A rational local energy for a sextic potential on the line

(a) A particle on the line has H = −d²/dx² + V with V = 4x⁶ − x⁴/4 + 2x² (ħ²/2m = 1). E₀ is its lowest energy among odd states. Bound E₀ by Barta's inequality, with a polynomial factor in the positive function, and by a trial state.
(b) As in (a), with V = 4x⁶ − x⁴ + 2x².

Bounds are rounded outwards (lower ones down, upper ones up). Gaps and percentages come from the rounded numbers as printed.

(a) Writing ψ = xf(|x|) makes f a radial function in 3 dimensions, with ∇²f = f″ + 2f′/x and weight x². Below, x stands for |x|.

If f > 0 and U = Hf/f, the energy of any gf is ∫f²(g′² + Ug²) with the same weight, so E₀ ≥ inf U.

Take f = φ = e^(−5x²/4). Then
  f′/φ = −5x/2
  ∇²f/φ = 25x²/4 − 15/2
  U = 4x⁶ − x⁴/4 − 17x²/4 + 15/2
  U − 45/8 = 4x⁶ − x⁴/4 − 17x²/4 + 15/8 = (x² − 1/2)²(4x² + 3/4) + 3(x² − 3/4)² ≥ 0
so E₀ ≥ 45/8 = 5.625.

Take f = (1 + 3x²/4)φ with φ = e^(−15x²/8). Then
  f′/φ = −45x³/16 − 9x/4
  ∇²f/φ = 675x⁴/64 − 45x²/8 − 27/4
  U = (3x⁸ + 61x⁶/16 − 595x⁴/64 + 61x²/8 + 27/4)/(1 + 3x²/4)
  (3x² + 4)(U − 31/5) = 12x⁸ + 61x⁶/4 − 595x⁴/16 + 119x²/10 + 11/5 = x²(x² − 3/4)²(12x² + 133/4) + (95/16)(x² − 3/5)² + 103x²/320 + 1/16 ≥ 0
so E₀ ≥ 31/5 = 6.2.

Take f = (1 + 11x²/8 + 9x⁴/8)φ with φ = e^(−21x²/8). Then
  f′/φ = −189x⁵/32 − 87x³/32 − 5x/2
  ∇²f/φ = 3969x⁶/128 − 3465x⁴/128 − 15x²/32 − 15/2
  U = (9x¹⁰/2 + 167x⁸/32 − 3213x⁶/128 + 3785x⁴/128 + 79x²/32 + 15/2)/(1 + 11x²/8 + 9x⁴/8)
  (9x⁴ + 11x² + 8)(U − 169/25) = 36x¹⁰ + 167x⁸/4 − 3213x⁶/16 + 70289x⁴/400 − 5461x²/100 + 148/25 = (x² − 5/6)²[(x² − 1/4)²(36x² + 2939/25) + 219x⁴/100 + 361x²/1200] + 4(x² − 5/12)² + 743x²/43200 + 197/1600 ≥ 0
so E₀ ≥ 169/25 = 6.76.

Upper bound. The mean energy of any trial state is at least E₀. The state f = e^(−ax²/2) has ⟨xⁿ⁺²⟩/⟨xⁿ⟩ = (n + 3)/(2a), and kinetic energy 3a/2. So ⟨H⟩ = 3a/2 + 105/(2a³) − 15/(16a²) + 3/a, which has a minimum near a = 3.33, and a = 7/2 gives E₀ ≤ 21/4 + 60/49 − 15/196 + 6/7 = 711/98 < 7.256.

A more flexible state does better. Take f = (1 + 2x²)φ with φ = e^(−5x²/2), so that f′/φ = −10x³ − x. Averaging over the normalized φ², ⟨xⁿ⁺²⟩/⟨xⁿ⟩ = (n + 3)/10, so ⟨x²⟩ = 3/10, ⟨x⁴⟩ = 3/20, ⟨x⁶⟩ = 21/200, ⟨x⁸⟩ = 189/2000 and ⟨x¹⁰⟩ = 2079/20000. Then
  norm = ⟨4x⁴ + 4x² + 1⟩ = 3/5 + 6/5 + 1 = 14/5
  kinetic = ⟨100x⁶ + 20x⁴ + x²⟩ = 21/2 + 3 + 3/10 = 69/5
  potential = ⟨16x¹⁰ + 15x⁸ + 11x⁶ + 31x⁴/4 + 2x²⟩ = 2079/1250 + 567/400 + 231/200 + 93/80 + 3/5 = 29991/5000
and E₀ ≤ (69/5 + 29991/5000)/(14/5) = 98991/14000 < 7.071.

So 6.760 ≤ E₀ ≤ 7.071, a gap of 4.4% of the height above the bottom of the well. Numerically (uncertified) E₀ ≈ 7.0310. On the same scale the lower bounds 5.625, 6.200 and 6.760 miss it by 20%, 12% and 3.9%, and the upper bounds 7.256 and 7.071 by 3.2% and 0.57%.

(b) Take f = φ = e^(−x²). Then
  f′/φ = −2x
  ∇²f/φ = 4x² − 6
  U = 4x⁶ − x⁴ − 2x² + 6
  U − 21/4 = 4x⁶ − x⁴ − 2x² + 3/4 = (x² − 1/2)²(4x² + 3) ≥ 0
so E₀ ≥ 21/4 = 5.25.

Take f = (1 + 2x²/3)φ with φ = e^(−5x²/3). Then
  f′/φ = −20x³/9 − 2x
  ∇²f/φ = 200x⁴/27 − 40x²/9 − 6
  U = (8x⁸/3 + 10x⁶/3 − 191x⁴/27 + 58x²/9 + 6)/(1 + 2x²/3)
  (2x² + 3)(U − 47/8) = 8x⁸ + 10x⁶ − 191x⁴/9 + 91x²/12 + 3/8 = (x² − 5/8)²(8x⁴ + 20x² + 47/72) + 169x²/288 + 553/4608 ≥ 0
so E₀ ≥ 47/8 = 5.875.

Take f = (1 + 4x²/3 + x⁴)φ with φ = e^(−5x²/2). Then
  f′/φ = −5x⁵ − 8x³/3 − 7x/3
  ∇²f/φ = 25x⁶ − 65x⁴/3 − 5x²/3 − 7
  U = (4x¹⁰ + 13x⁸/3 − 61x⁶/3 + 70x⁴/3 + 11x²/3 + 7)/(1 + 4x²/3 + x⁴)
  (3x⁴ + 4x² + 3)(U − 162/25) = 12x¹⁰ + 13x⁸ − 61x⁶ + 1264x⁴/25 − 373x²/25 + 39/25 = (x² − 4/5)²[(x² − 1/4)²(12x² + 191/5) + 119x²/100 + 91/46000] + (49/460)(x² − 94/175)² ≥ 0
so E₀ ≥ 162/25 = 6.48.

Upper bound. The state f = e^(−ax²/2) has ⟨xⁿ⁺²⟩/⟨xⁿ⟩ = (n + 3)/(2a), and kinetic energy 3a/2. So ⟨H⟩ = 3a/2 + 105/(2a³) − 15/(4a²) + 3/a, which has a minimum near a = 3.24, and a = 3 gives E₀ ≤ 9/2 + 35/18 − 5/12 + 1 = 253/36 < 7.028.

A more flexible state does better. Take f = (1 + 3x²/2)φ with φ = e^(−9x²/4), so that f′/φ = −27x³/4 − 3x/2. Averaging over the normalized φ², ⟨xⁿ⁺²⟩/⟨xⁿ⟩ = (n + 3)/9, so ⟨x²⟩ = 1/3, ⟨x⁴⟩ = 5/27, ⟨x⁶⟩ = 35/243, ⟨x⁸⟩ = 35/243 and ⟨x¹⁰⟩ = 385/2187. Then
  norm = ⟨9x⁴/4 + 3x² + 1⟩ = 5/12 + 1 + 1 = 29/12
  kinetic = ⟨729x⁶/16 + 81x⁴/4 + 9x²/4⟩ = 105/16 + 15/4 + 3/4 = 177/16
  potential = ⟨9x¹⁰ + 39x⁸/4 + 11x⁶/2 + 5x⁴ + 2x²⟩ = 385/243 + 455/324 + 385/486 + 25/27 + 2/3 = 1741/324
and E₀ ≤ (177/16 + 1741/324)/(29/12) = 21301/3132 < 6.802.

So 6.480 ≤ E₀ ≤ 6.802, a gap of 4.8% of the height above the bottom of the well. Numerically (uncertified) E₀ ≈ 6.7580. On the same scale the lower bounds 5.250, 5.875 and 6.480 miss it by 22%, 13% and 4.1%, and the upper bounds 7.028 and 6.802 by 4.0% and 0.65%.